The monomer–dimer gas on a two-dimensional net with coordination 3 and 5

The infinite net has sites A, B, C and D in each cell (r₁,r₂). The bonds are A–B, A–C, A–D(0,−1), B–D, B–D(1,0), C–D, C–D(1,0) and their translates, where a bare letter means cell 0. Dimers cover bonds, no two sharing a site, with activity z = 2. Bound the pressure p = lim (ln Z)/N per site.

Bounds are rounded outwards (lower ones down, upper ones up). Gaps and percentages come from the printed numbers.

By Heilmann–Lieb the matching polynomial's roots are real, with squares x ≤ 4(5 − 1) = 16. So p is the mean of g(x) = ½ ln(1 + 2x), whose derivatives alternate in sign. By Godsil, ⟨xᵏ⟩ counts closed walks of length 2k on the tree of self-avoiding paths.

From A, the paths of 1, 2, … steps number 3, 8, 24, 52, 124, and the closed walks of 2, 4, … steps 3, 3² + 2×2 + 4 = 17, 3³ + 2×3×8 + 2×2² + 4² + 24 = 123, then 989 and 8395.
From B or C, the paths of 1, 2, … steps number 3, 10, 22, 54, 136, and the closed walks of 2, 4, … steps 3, 3² + 2 + 2×4 = 19, 3³ + 2×3×10 + 2² + 2×4² + 22 = 145, then 1193 and 10227.
From D, the paths of 1, 2, … steps number 5, 10, 28, 64, 140, and the closed walks of 2, 4, … steps 5, 5² + 5×2 = 35, 5³ + 2×5×10 + 5×2² + 28 = 273, then 2259 and 19405.
With three rings of 4 bonds per cell, the mean first departs from that on the tree of all non-reversing paths at k = 4: 2829/2 − 8×3/4 = 2817/2.

For k = 0, 1, …, the moments mₖ = ⟨xᵏ⟩ begin 1, 7/2, 45/2, 343/2, 2817/2, 24127/2, 212349/2, 1905351/2. The means of (16 − x)xᵏ begin 25/2, 67/2, 377/2, 2671/2, 20945/2, 173683/2.

A Gauss, Radau or Lobatto rule replaces the spectrum by a few weighted nodes with the same moments up to order K, fixing none, one or both ends of x's range as nodes. The others are the roots of a polynomial that is orthogonal under the weight which vanishes at those ends. The rule integrates a Hermite interpolant of g, whose remainder has one sign, so rules with a node at 0 give lower bounds and the others upper bounds.
K = 1: Lobatto gives (25/32) g(0) + (7/32) g(16), so p ≥ 0.382.
   Gauss gives g(7/2), so p ≤ 1.040.
K = 2: Radau gives (41/90) g(0) + (49/90) g(45/7), so p ≥ 0.715.
   Radau gives (625/666) g(67/25) + (41/666) g(16) ≈ 0.868 + 0.108, so p ≤ 0.976.
K = 3: Lobatto gives (617/1508) g(0) + 0.57394 g(377/67) + (47/2780) g(16) ≈ 0 + 0.7191 + 0.0296, so p ≥ 0.748.
   Gauss, from the roots of 41x² − 371x + 376, gives 0.6524 g(1.163) + 0.3476 g(7.886) ≈ 0.3920 + 0.4901, so p ≤ 0.883.
K = 4: Radau, from the roots of 94x² − 1071x + 2279, gives 0.2832 g(0) + 0.4602 g(2.832) + 0.2566 g(8.562) ≈ 0 + 0.436 + 0.372, so p ≥ 0.808.
   Radau, from the roots of 1234x² − 10379x + 9207, gives 0.61576 g(1.008) + 0.38018 g(7.403) + 0.0040585 g(16) ≈ 0.340 + 0.525 + 0.007, so p ≤ 0.872.
K = 5: Lobatto, from the roots of 3069x² − 33029x + 63502, gives 0.2616 g(0) + 0.4529 g(2.506) + 0.2844 g(8.256) + 0.001060 g(16) ≈ 0 + 0.406 + 0.407 + 0.002, so p ≥ 0.815.
   Gauss, from the roots of 1291x³ − 18267x² + 63494x − 32628, gives 0.4861 g(0.6194) + 0.31926 g(4.5369) + 0.19464 g(8.9932) ≈ 0.1959 + 0.3687 + 0.2865, so p ≤ 0.852.
K = 6: Radau, from the roots of 2719x³ − 45061x² + 208793x − 228455, gives 0.1980 g(0) + 0.3955 g(1.584) + 0.2522 g(5.729) + 0.1543 g(9.259) ≈ 0 + 0.282 + 0.318 + 0.229, so p ≥ 0.829.
   Radau, from the roots of 132905x³ − 1794047x² + 5809067x − 2713641, gives 0.4624 g(0.5600) + 0.3202 g(4.148) + 0.2171 g(8.791) + 0.0002580 g(16) ≈ 0.174 + 0.357 + 0.317 + 0.0005, so p ≤ 0.849.

Gaps are relative to the last row's midpoint, p ≈ 0.838, and some odd K are skipped.
K | p ≥ | p ≤ | gap/p
6 | 0.829 | 0.849 | 2.4%
7 | 0.831 | 0.843 | 1.4%
8 | 0.8352 | 0.8415 | 0.75%
10 | 0.8368 | 0.8390 | 0.26%
12 | 0.83748 | 0.83821 | 0.087%
14 | 0.83768 | 0.83795 | 0.032%
15 | 0.83769 | 0.83786 | 0.020%
These rules and 15 exact moments took 0.3 s. The Mayer series begins 7/2 − 45/2 + 686/3 − 2817 ≈ −2607, with growing terms. At K = 8, knowing only x ≤ 32 gives p ≤ 0.8419, and having no ceiling p ≤ 0.8424, which multiply the gap by 1.1 and 1.1.

The covered share of the sites is ρ = ⟨zx/(1 + zx)⟩. Its derivatives in x alternate too, and the rules without the top node are Padé approximants. These are the first few.
ρ ≤ 7z/(2 + 7z) = 0.8750
ρ ≥ 49z/(14 + 90z) ≥ 0.5051
ρ ≤ (287z + 752z²)/(82 + 742z + 752z²) ≤ 0.7832
ρ ≥ (658z + 3267z²)/(188 + 2142z + 4558z²) ≥ 0.6335
ρ ≤ (9037z + 69774z² + 65256z³)/(2582 + 36534z + 126988z² + 65256z³) ≤ 0.7410
K = 15 gives 0.7050 ≤ ρ ≤ 0.7062. The Bethe approximation, which ignores rings, gives p ≈ 0.8340, and that lies 0.44% of p below the lower bound.